Contact forces on a line: energy bounds for AAAABB with masses 1 : 4

Particles on a continuous line, at zero total momentum, have H = Σpᵢ²/2mᵢ − Σgᵢⱼ δ(xᵢ − xⱼ), with ħ = 1, masses m_A = 1 and m_B = 4, and couplings g_AA = −1, g_AB = 1 and g_BB = 1. Like particles are bosons. Bound the bottom E of the spectrum of AAAABB, and test its stability.

Bounds given as decimals are rounded outwards (lower ones down, upper ones up), and decimal values of ε down. Percentages come from the printed numbers.

Pairs. If the kinetic energy is shared out as Σaᵢⱼpᵢⱼ², with pᵢⱼ conjugate to xᵢ − xⱼ, each attractive pair contributes at least −g²/4a. With μ the reduced mass, the naive a = 1/(10μ) drops the pairs' overall motion, and Hall and Post's a = (mᵢ + mⱼ)/(2μΣm) does not. Their optimized version also mixes spectators' momenta into each pᵢⱼ (particles are numbered alphabetically). Percentages are gaps to the best upper bound, relative to its size.
The attractive pairs AB and BB get a = (1/8, 1/20) and E ≥ 8 × (−2) − 5 = −21 (519%), or a = (25/96, 1/6) and E ≥ 8 × (−24/25) − 3/2 = −459/50 (171%). With p₁₅ = (p₁ − p₅)/2 − (55/148)(p₂ + p₃ + p₄) − (101/296)p₆ and p₅₆ = (p₅ − p₆)/2, the shares can be a = (0.32903, 0.18363), rounded down, and E ≥ −7.440 (119%).

Orderings. Cut space into the orderings of the particles, and split each contact's g into shares y and y′ for the two orderings that meet there. In one ordering, give the particles numbers u that step up by y from left to right. Completing the squares |∂ᵢΨ + 2mᵢuᵢΨ|², with Σmu shifted to 0, absorbs those shares and leaves the energy ε = −2[Σmu² − (Σmu)²/Σm], so E ≥ min ε. One choice is y = g/2. Another is Barta's, 2mᵢuᵢ = −∂ᵢ ln ψ for ψ = exp(−Σκᵢⱼ|xᵢ − xⱼ|) with κ = μg, and then ε is ψ's local energy. Mirror images are counted together.
Here κ = −1/2 (AA), 4/5 (AB) and 2 (BB).
ordering | ε for y = g/2 | 2mu from ψ | its ε
AAAABB | −7/2 | −1/10, −11/10, −21/10, −31/10, 6/5, 26/5 | −559/50
AAABAB | −49/8 | −1/10, −11/10, −21/10, −2/5, −3/2, 26/5 | −367/50
AAABBA | −7/2 | −1/10, −11/10, −21/10, −2/5, 18/5, 1/10 | −223/50
AABAAB | −7/3 | −1/10, −11/10, −2, −1/2, −3/2, 26/5 | −287/50
AABABA | −203/24 | −1/10, −11/10, −2, −1/2, 18/5, 1/10 | −143/50
AABBAA | −7/2 | −1/10, −11/10, −2, 2, 11/10, 1/10 | −111/50
ABAAAB | −35/24 | −1/10, −18/5, 1/2, −1/2, −3/2, 26/5 | −319/50
ABAABA | −7/2 | −1/10, −18/5, 1/2, −1/2, 18/5, 1/10 | −7/2
BAAAAB | −7/2 | −26/5, 3/2, 1/2, −1/2, −3/2, 26/5 | −463/50
Halving is limited by AABABA, where u = (0, −1/2, 0, 1/2, 1, 3/2) and E ≥ −2[27/4 − (11/2)²/12] = −203/24 (149%). Barta's choice is limited by AAAABB, and gives E ≥ −559/50 (230%).

Best shares. Maximizing min ε, with y + y′ ≥ g at each contact, is a convex problem, whose solution is rounded here. The last column compares its multipliers with the orderings' probabilities in the best one-term trial state, each rounded so that they add up to 1.
ordering | y | ε | probability
AAAABB | 0, −0.47, −0.5, 0.9, 0.5 | −3.842 | 0.131 / 0.025
AAABAB | −0.23, −0.5, 0.49, 0.1, 0.66 | −3.835 | 0.098 / 0.032
AAABBA | −0.39, −0.5, 0.71, 0.5, 0.34 | −3.838 | 0.306 / 0.288
AABAAB | −0.5, 0.19, 0.51, −0.5, 0.84 | −3.845 | 0.050 / 0.028
AABABA | −0.5, 0.33, 0.29, 0.46, 0.16 | −3.880 | 0.179 / 0.257
AABBAA | −0.5, 0.54, 0.5, 0.54, −0.5 | −3.833 | 0.183 / 0.302
ABAAAB | −0.04, 0.81, −0.5, −0.5, 1 | −3.875 | 0.016 / 0.012
ABAABA | 0, 0.67, −0.5, 0.67, 0 | −3.778 | 0.035 / 0.055
BAAAAB | 1.04, −0.5, −0.5, −0.5, 1.04 | −3.846 | 0.002 / 0.001
So E ≥ −3.880, and with six decimals in y, E ≥ −3.844 (13%, 0.1 s).

Upper bounds. The state exp(−Σ c × gap between neighbours) is continuous if each rate c depends only on the two groups that the gap separates, and an ordering then has weight Π1/c, as does its mirror image.
Barta's ψ has c = 1/10 (A|AAABB), 26/5 (B|AAAAB), 6/5 (AA|AABB), 37/10 (AB|AAAB), 32/5 (BB|AAAA), 33/10 (AAA|ABB) and 16/5 (AAB|AAB), and the weighted mean of its ε gives E ≤ −3.106. Rates (0.51, 4.6, 1.7, 4, 5.2, 3.3, 3.7) give −3.365, and a sum of six such terms gives −3.392 (1.6 s).

Result. The same method bounds the fragments, whose energies are the break-up thresholds. For the whole cluster, −3.844 ≤ E ≤ −3.392. The thresholds obey E(AAABB) ≥ −3.585, E(AABB) + E(AA) ≥ −3.138, E(ABB) + E(AAA) ≥ −2.339 and E(AAB) + E(AAB) ≥ −1.201, and the rest are no lower than the last, so stability is not proved.